Electrons at fillings 1/7, 1/3 and 3/7 of graphene's N = 2 Landau level, near a stronger dielectric

Spin-polarized electrons on the infinite plane are confined to graphene's N = 2 Landau level, with ν particles per flux quantum. Lengths are in magnetic lengths ℓ, and energies in e²/ℓ. A half-space with 9 times the host's permittivity begins at distance 0.8, which gives each unit charge an image −0.8. The pair potential is v(r) = 1/r − 0.8/√(r² + 2.56), with transform v̂(k) = 2π(1 − 0.8 exp(−1.6k))/k. The level's form factor is F = 1 − (3/4)x + (1/16)x², with x = k². We bound ε, the least interaction energy per particle less the uniform mean field, in this projected model.

Bounds are rounded outwards: lower ones and their terms down, and upper ones (the trial states' energies) up. Gaps and percentages come from the printed numbers.

The guiding centres Rⱼ have a structure factor s = ⟨|Σⱼ exp(ik·Rⱼ)|²⟩/N ≥ 0, averaged over angles and without the mean density's peak. Write x = k² and [f] = ∫s f exp(−x/2) dx. A particle has on average aₘ = 2ν − 2(−1)ᵐ + [Lₘ] ≥ 0 partners of relative angular momentum m, with Laguerre's Lₘ(x). The statistics make aₘ = 0 for even m. With U = (1 − (3/4)x + (1/16)x²)² v̂/(4π), ε = ε₀ + [U]/2, where ε₀ = −½∫U exp(−x/2) dx = −0.21141, rounded down. Since s ≥ 0, any W ≤ U has [W] ≤ [U]. A certificate is a W whose moment the constraints bound from below. Interval arithmetic proves each inequality for all x > 0.

Those are the pair constraints. For three-fermion operators O, ⟨O†O + OO†⟩ ≥ 0 gives matrix conditions on the same unknowns. T2 is for a pair with odd m and a hole with angular momentum j about it, up to some m + j. Its diagonal is aₘ/4 + [ψ] ≥ 1, where ψ = 2(i!/(i + l)!) xˡ Lᵢ⁽ˡ⁾(x)² exp(−x/2), i = min(m, j) and l = |m − j|. T1 is for three particles, up to some total angular momentum, and starts with 3a₁ + a₃ ≥ 16 − 16/(3ν).

ν = 1/7.
W = 0.1381L₀ + 0.0484L₁ + 0.0762L₂ + 0.0602L₃ + 0.0308L₄ + 0.0076L₅ = 0.3613 − 0.5426x + 0.5176x²/2 − 0.2594x³/6 + 0.0688x⁴/24 − 0.0076x⁵/120 ≤ U

x | 0.5 | 1.3 | 2 | 5.1 | 7 | 13.1
U | 0.2153 | 0.0065 | 0.0203 | 0.3116 | 0.2634 | 0.4978
W | 0.1495 | 0.0063 | 0.0093 | 0.3113 | 0.2337 | 0.4631

So [W] = 0.2578 − 0.7226ν + 0.0484a₁ + 0.0602a₃ + 0.0076a₅, and ε ≥ −0.21141 + 0.07728 = −0.13413.

ν = 1/3.
W = 0.0678L₀ + 0.0442L₂ + 0.0389L₃ + 0.0198L₄ + 0.0026L₅ = 0.1733 − 0.2973x + 0.3057x²/2 − 0.1441x³/6 + 0.0328x⁴/24 − 0.0026x⁵/120 ≤ U

x | 0.5 | 1 | 1.8 | 4 | 7.1 | 10 | 16.6
U | 0.2153 | 0.0409 | 0.0073 | 0.2418 | 0.2559 | 0.0098 | 4.084
W | 0.0599 | 0.0062 | 0.0073 | 0.2203 | 0.2538 | −0.0314 | 3.963

So [W] = 0.1806 − 0.3466ν + 0.0389a₃ + 0.0026a₅, and ε ≥ −0.21141 + 0.03253 = −0.17888.

ν = 3/7.
W = 0.0639L₀ + 0.0416L₂ + 0.0356L₃ + 0.0177L₄ + 0.0018L₅ = 0.1606 − 0.2698x + 0.2726x²/2 − 0.1244x³/6 + 0.0267x⁴/24 − 0.0018x⁵/120 ≤ U

x | 0.5 | 1 | 1.7 | 4 | 8.1 | 19.8
U | 0.2153 | 0.0409 | 0.0031 | 0.2418 | 0.1654 | 12.74
W | 0.0573 | 0.0075 | 0.0031 | 0.2047 | 0.1652 | 12.65

So [W] = 0.1716 − 0.3212ν + 0.0356a₃ + 0.0018a₅, and ε ≥ −0.21141 + 0.01697 = −0.19444.

Upper bounds come from Hartree–Fock states. Uniform occupation gives νε₀, and each density wave adds its direct energy less its exchange. One crystal that converged poorly, and one with nearly the same aₘ as another, are left out.

State | ν = 1/7 | ν = 1/3 | ν = 3/7
uniform occupation | −0.0302 | −0.0704 | −0.0906
stripes | −0.0979 (period 5.7) | −0.1407 (period 5.4) | −0.1554 (period 5.6)
triangular Wigner crystal | −0.1185 | −0.1314 | −0.1323
triangular crystal of 2-particle bubbles | −0.0742 | −0.1514 | −0.1572
triangular crystal of 3-particle bubbles | – | −0.1312 | −0.1530
triangular crystal of 4-particle bubbles | – | – | −0.1397

Optimized lower bounds follow, first from the pair constraints up to a given m, and last with one group of them left out.

Constraints | ν = 1/7 | ν = 1/3 | ν = 3/7 | Time
s ≥ 0 alone | −0.2115 | −0.2115 | −0.2115 | –
m ≤ 1 | −0.2115 | −0.2115 | −0.2115 | 0.05 s
m ≤ 3 | −0.1826 | −0.2005 | −0.2070 | 0.06 s
m ≤ 5 | −0.1337 | −0.1785 | −0.1944 | 0.08 s
m ≤ 7 | −0.1263 | −0.1781 | −0.1926 | 0.1 s
m ≤ 11 | −0.1243 | −0.1776 | −0.1924 | 0.1 s
m ≤ 15 | −0.1243 | −0.1773 | −0.1921 | 0.2 s
m ≤ 19 | −0.1242 | −0.1771 | −0.1920 | 0.2 s
pairs and T1 to 15 | −0.1242 | −0.1771 | −0.1885 | 0.4 s
pairs and T2 to 4 | −0.1242 | −0.1771 | −0.1918 | 0.3 s
pairs and T2 to 10 | −0.1242 | −0.1732 | −0.1828 | 0.4 s
pairs and T1 to 15 and T2 to 16 | −0.1241 | −0.1700 | −0.1797 | 1.5 s
m ≤ 19 without the statistics' zeros | −0.1243 | −0.1782 | −0.1943 | –
m ≤ 19 without aₘ ≥ 0 | −0.2090 | −0.2095 | −0.2098 | –

With gaps relative to the best trial state's gain over uniform occupation:
At ν = 1/7, −0.1241 ≤ ε ≤ −0.1185 (6.3%); T1 and T2 close 1.8% of the gap that pairs leave.
At ν = 1/3, −0.1700 ≤ ε ≤ −0.1514 (23%); T1 and T2 close 28% of the gap that pairs leave.
At ν = 3/7, −0.1797 ≤ ε ≤ −0.1572 (34%); T1 and T2 close 35% of the gap that pairs leave.

The first amplitudes at the relaxations' optima are uncertified, and 0 means under 0.0005.

m | 1 | 3 | 5 | 7
pseudopotential Vₘ | 0.161 | 0.147 | 0.0752 | 0.0520
ν = 1/7: aₘ with pair constraints | 0 | 0 | 0 | 0
with T1 and T2 | 0 | 0 | 0 | 0
in the best trial state | 0 | 0.01 | 0.10 | 0.39
ν = 1/3: aₘ with pair constraints | 0.81 | 0 | 0.17 | 5.58
with T1 and T2 | 0.82 | 0 | 1.70 | 1.75
in the best trial state | 1.04 | 0.37 | 1.08 | 1.63
ν = 3/7: aₘ with pair constraints | 1.38 | 0 | 1.72 | 4.83
with T1 and T2 | 1.37 | 0.28 | 2.63 | 1.57
in the best trial state | 1.21 | 1.09 | 1.88 | 2.21